Density-matrix bounds for isofulminic acid (HONC) as the N–O bond stretches, (8e, 7o)

The model geometry is planar Cs, with these bond lengths in Å: N–O 1.31; C–N 1.17; O–H 0.94. Angles: O–N–C 180°, H–O–N 110°. From there N–O is set to r = 1.31, 1.6, 1.9, 2.2, 2.6 and 3.3 Å, the pieces moving rigidly. At each point H is the Coulomb Hamiltonian of 8 electrons in the 7 natural orbitals of a ¹A′ CASSCF/STO-3G solution, with 7 inner orbitals (6 a′, 1 a″) kept full. This finite model is defined by its integrals in double precision, and its lower bounds say nothing about the continuum.

Orbitals at 1.31 Å (Cs labels; main atomic weights):
1 (a′): σ(N–O); O 2p 53%, N 2p 27%
2 (a′): on C; C 2s 53%, C 2p 36%
3 (a′): in-plane π(C–N); N 2p 65%, C 2p 32%
4 (a″): π(C–N); N 2p 62%, C 2p 35%
5 (a″): π*(C–N); C 2p 65%, N 2p 33%
6 (a′): in-plane π*(C–N); C 2p 68%, N 2p 31%
7 (a′): σ*(N–O); O 2p 40%, N 2s 25%, N 2p 24%

E(r) is H's lowest singlet eigenvalue, in millihartree (mEh) from −165.426 hartree. The correlation energy will mean its depth below the restricted Hartree–Fock solution of H that is reached from Φ, the closed-shell determinant of these orbitals with most weight in that state. How do the lower bounds hold up along this path, and do MP2 or coupled cluster fall below them?

Energy bounds are rounded outwards (lower ones down, upper ones up), and MP2, CCSD and CCSD(T) energies towards E. The bounds' gaps, and the percentages that follow, come from the printed numbers.

⟨H⟩ is linear in the one- and two-electron density matrices (the moments), so its minimum under conditions that every state obeys is a lower bound, here certified in interval arithmetic. The minimizing moments are called the optimum. With annihilators a, occupations n = a†a and their total N, ⟨B†B⟩ ≥ 0 for any linear combination B of monomials aa (D), a†a† (Q) or a†a (G). For aaa (T1) or a†aa (T2), the three-electron terms cancel in ⟨B†B + BB†⟩ ≥ 0. The moments are spin-invariant, and obey the sum rules ⟨X(N − 8)⟩ = ⟨XS_z⟩ = 0 for X = 1 or a†a.

Full CI gives the trial state Ψ (¹A′), which is numerically exact, so the gaps below are the lower bounds' own slack.
r | natural occupations | weight of Φ | correlation energy | E ≤
1.31 Å | 1.98 1.97 1.94 1.94 0.07 0.07 0.03 | 0.92 | 114 | −116.571
1.6 Å | 1.96 1.94 1.93 1.91 0.11 0.08 0.08 | 0.87 | 149 | −114.601
1.9 Å | 1.93 1.92 1.92 1.68 0.36 0.09 0.09 | 0.75 | 211 | −77.54
2.2 Å | 1.94 1.91 1.91 1.36 0.68 0.10 0.10 | 0.59 | 288 | −67.71
2.6 Å | 1.94 1.91 1.91 1.15 0.89 0.10 0.10 | 0.49 | 362 | −66.76
3.3 Å | 1.95 1.91 1.91 1.05 0.99 0.10 0.10 | 0.22 | 417 | −66.44

Lower bounds, with each gap as a share of the correlation energy:
r | DQ | DQG | DQG+T1 | DQG+T1+T2
1.31 Å | −778 (580%) | −131.95 (13%) | −122.03 (4.8%) | −117.488 (0.80%)
1.6 Å | −881 (514%) | −136.0 (14%) | −122.11 (5.0%) | −116.034 (0.96%)
1.9 Å | −881 (381%) | −104.9 (13%) | −86.92 (4.4%) | −80.21 (1.3%)
2.2 Å | −862 (276%) | −95.1 (9.5%) | −78.06 (3.6%) | −70.59 (1.0%)
2.6 Å | −832 (211%) | −93.0 (7.2%) | −77.09 (2.9%) | −69.46 (0.75%)
3.3 Å | −800 (176%) | −92.3 (6.2%) | −76.68 (2.5%) | −69.09 (0.64%)
mean seconds | 0.04 | 0.08 | 0.2 | 1.2

Next is the DQG optimum, uncertified. An eigenvalue is the least value of a condition's mean square over B with coefficients of norm 1 (– if above −10⁻⁵).
r | DQG gap | largest difference from Ψ's occupations | T1 eigenvalue | T2 eigenvalue | gap closed by T1
1.31 Å | 15.379 | 0.017 | −0.016 | −0.019 | 65%
1.6 Å | 21.399 | 0.029 | −0.019 | −0.031 | 65%
1.9 Å | 27.36 | 0.048 | −0.029 | −0.045 | 66%
2.2 Å | 27.39 | 0.026 | −0.032 | −0.042 | 62%
2.6 Å | 26.24 | 0.027 | −0.032 | −0.040 | 61%
3.3 Å | 25.86 | 0.042 | −0.032 | −0.039 | 60%

At 1.31 Å, Ψ has the leading weights |2222000⟩ 0.916, |2211110⟩ 0.021, |2220200⟩ 0.015 (digits are occupations of that point's natural orbitals, in order). The DQG optimum violates T2, for example on orbitals 1 [σ(N–O)], 2 [on C], 4 [π(C–N)], 5 [π*(C–N)] and 7 [σ*(N–O)]. Take B₁ = a†₄↑a₂↑a₁↑ and B₂ = a†₅↑a₇↑a₁↑ (braces are anticommutators).
rounded mean of | Ψ | DQG
{B₁†, B₁} = n₁↑n₂↑(1−n₄↑) + (1−n₁↑)(1−n₂↑)n₄↑ = n₄↑ + n₁↑n₂↑ − n₁↑n₄↑ − n₂↑n₄↑ | 0.0297 | 0.0306
{B₂†, B₂} = n₁↑(1−n₅↑)n₇↑ + (1−n₁↑)n₅↑(1−n₇↑) | 0.0042 | −0.0008
{B₁†, B₂} = [n₁↑ + (1−n₁↑)]a†₂↑a†₅↑a₇↑a₄↑ = a†₂↑a†₅↑a₇↑a₄↑ | 0.0066 | 0.0109
The last column's −0.0008 for B₂ is already impossible, and the cross term makes it worse. For B = B₁ − 2B₂, ⟨B†B + BB†⟩ = 0.0306 − 4×0.0008 − 4×0.0109 = −0.0162, against 0.0201 in Ψ. Alone, this 2×2 block gives E ≥ −131.79, closing 1.0% of the gap.

That optimum also violates T1, for example on orbitals 2 [on C], 4 [π(C–N)] and 5 [π*(C–N)]. Take B₁ = a₄↑a₂↓a₂↑ and B₂ = a₅↓a₅↑a₄↑.
rounded mean of | Ψ | DQG
{B₁†, B₁} = n₂↑n₂↓n₄↑ + (1−n₂↑)(1−n₂↓)(1−n₄↑) = 1 − n₂↑ − n₂↓ − n₄↑ + n₂↑n₂↓ + n₂↑n₄↑ + n₂↓n₄↑ | 0.953 | 0.958
{B₂†, B₂} = n₄↑n₅↑n₅↓ + (1−n₄↑)(1−n₅↑)(1−n₅↓) | 0.007 | 0.004
{B₁†, B₂} = [n₄↑ + (1−n₄↑)]a†₂↑a†₂↓a₅↓a₅↑ = a†₂↑a†₂↓a₅↓a₅↑ | −0.074 | −0.099
In the last column the cross term's size exceeds the Cauchy–Schwarz limit √(0.958×0.004) = 0.062. For B = B₁ + 7B₂, ⟨B†B + BB†⟩ = 0.958 + 49×0.004 − 14×0.099 = −0.232, against 0.260 in Ψ. Alone, this 2×2 block gains next to nothing.

At 2.2 Å, where the DQG gap is largest in mEh, Ψ has the leading weights |2222000⟩ 0.594, |2220200⟩ 0.281, |1122110⟩ 0.014. The DQG optimum violates T1, for example on orbitals 2 [π(C–N)] and 6 [π*(C–N)]. For B = a₆↑a₂↓a₂↑, {B†, B} = n₂↑n₂↓n₆↑ + (1−n₂↑)(1−n₂↓)(1−n₆↑) = 1 − n₂↑ − n₂↓ − n₆↑ + n₂↑n₂↓ + n₂↑n₆↑ + n₂↓n₆↑ has the mean 0.005 in Ψ, but −0.009 in that optimum. Alone, this inequality gives E ≥ −94.5, closing 2.2% of the gap.

That optimum also violates T2, for example on orbitals 2 [π(C–N)], 3 [in-plane π(C–N)], 6 [π*(C–N)] and 7 [in-plane π*(C–N)]. Take B₁ = a†₇↓a₆↓a₃↑ and B₂ = a†₇↓a₇↑a₂↓.
rounded mean of | Ψ | DQG
{B₁†, B₁} = n₃↑n₆↓(1−n₇↓) + (1−n₃↑)(1−n₆↓)n₇↓ = n₇↓ + n₃↑n₆↓ − n₃↑n₇↓ − n₆↓n₇↓ | 0.059 | 0.054
{B₂†, B₂} = n₂↓n₇↑(1−n₇↓) + (1−n₂↓)(1−n₇↑)n₇↓ | 0.020 | 0.003
{B₁†, B₂} = [(1−n₇↓) + n₇↓]a†₃↑a†₆↓a₇↑a₂↓ = a†₃↑a†₆↓a₇↑a₂↓ | 0.019 | 0.030
In the last column the cross term's size exceeds the Cauchy–Schwarz limit √(0.054×0.003) = 0.013. For B = B₁ − 2B₂, ⟨B†B + BB†⟩ = 0.054 + 4×0.003 − 4×0.030 = −0.054, against 0.063 in Ψ. Alone, this 2×2 block gives E ≥ −94.5, closing 2.2% of the gap.

At 3.3 Å, Ψ has the leading weights |2221100⟩ 0.449, |2222000⟩ 0.221, |2220200⟩ 0.208. The DQG optimum violates T1, for example on orbitals 3 [π(C–N)] and 6 [π*(C–N)]. For B = a₆↑a₃↓a₃↑, {B†, B} = n₃↑n₃↓n₆↑ + (1−n₃↑)(1−n₃↓)(1−n₆↑) = 1 − n₃↑ − n₃↓ − n₆↑ + n₃↑n₃↓ + n₃↑n₆↑ + n₃↓n₆↑ has the mean 0.004 in Ψ, but −0.009 in that optimum. Alone, this inequality, the better of two tried, gives E ≥ −91.8, closing 1.9% of the gap.

MP2, CCSD (iterated from the CISD amplitudes) and CCSD(T) are floating-point values for the same H, on the restricted Hartree–Fock solution that Φ relaxes to. A value below a lower bound is marked with the first rung that shows it. Unmarked values lie above E.
r | HOMO–LUMO gap (hartree) | MP2 | CCSD | CCSD(T)
1.31 Å | 0.77 | −91.0 | −112.0 | −115.58
1.6 Å | 0.65 | −75.6 | −108.5 | −113.18
1.9 Å | 0.45 | −7.3 | −61.3 | −74.7
2.2 Å | 0.32 | 38.5 | −35.0 | −76.9 < DQG+T1+T2
2.6 Å | 0.22 | 39.1 | −29.7 | −113.4 < DQG
3.3 Å | 0.14 | −39.4 | −34.8 | −133.1 < DQG
CCSD(T) is below this H's exact energy at 2.2 Å, 2.6 Å and 3.3 Å, at 3.3 Å by at least −69.09 − (−133.1) = 64.01 mEh (15% of the correlation energy).

One point's lower bound and another's upper bound enclose E(3.3 Å) − E(1.31 Å), which the trial energies put at 50.131.
conditions | at least | at most | width over that
DQG | −92.3 − (−116.571) = 24.271 | −66.44 − (−131.95) = 65.51 | 82%
DQG+T1 | −76.68 − (−116.571) = 39.891 | −66.44 − (−122.03) = 55.59 | 31%
DQG+T1+T2 | −69.09 − (−116.571) = 47.481 | −66.44 − (−117.488) = 51.048 | 7.1%
DQG+T1+T2 proves that 1.31 Å is the lowest of these points in this orbital space, whereas DQG+T1 cannot rule out 1.6 Å.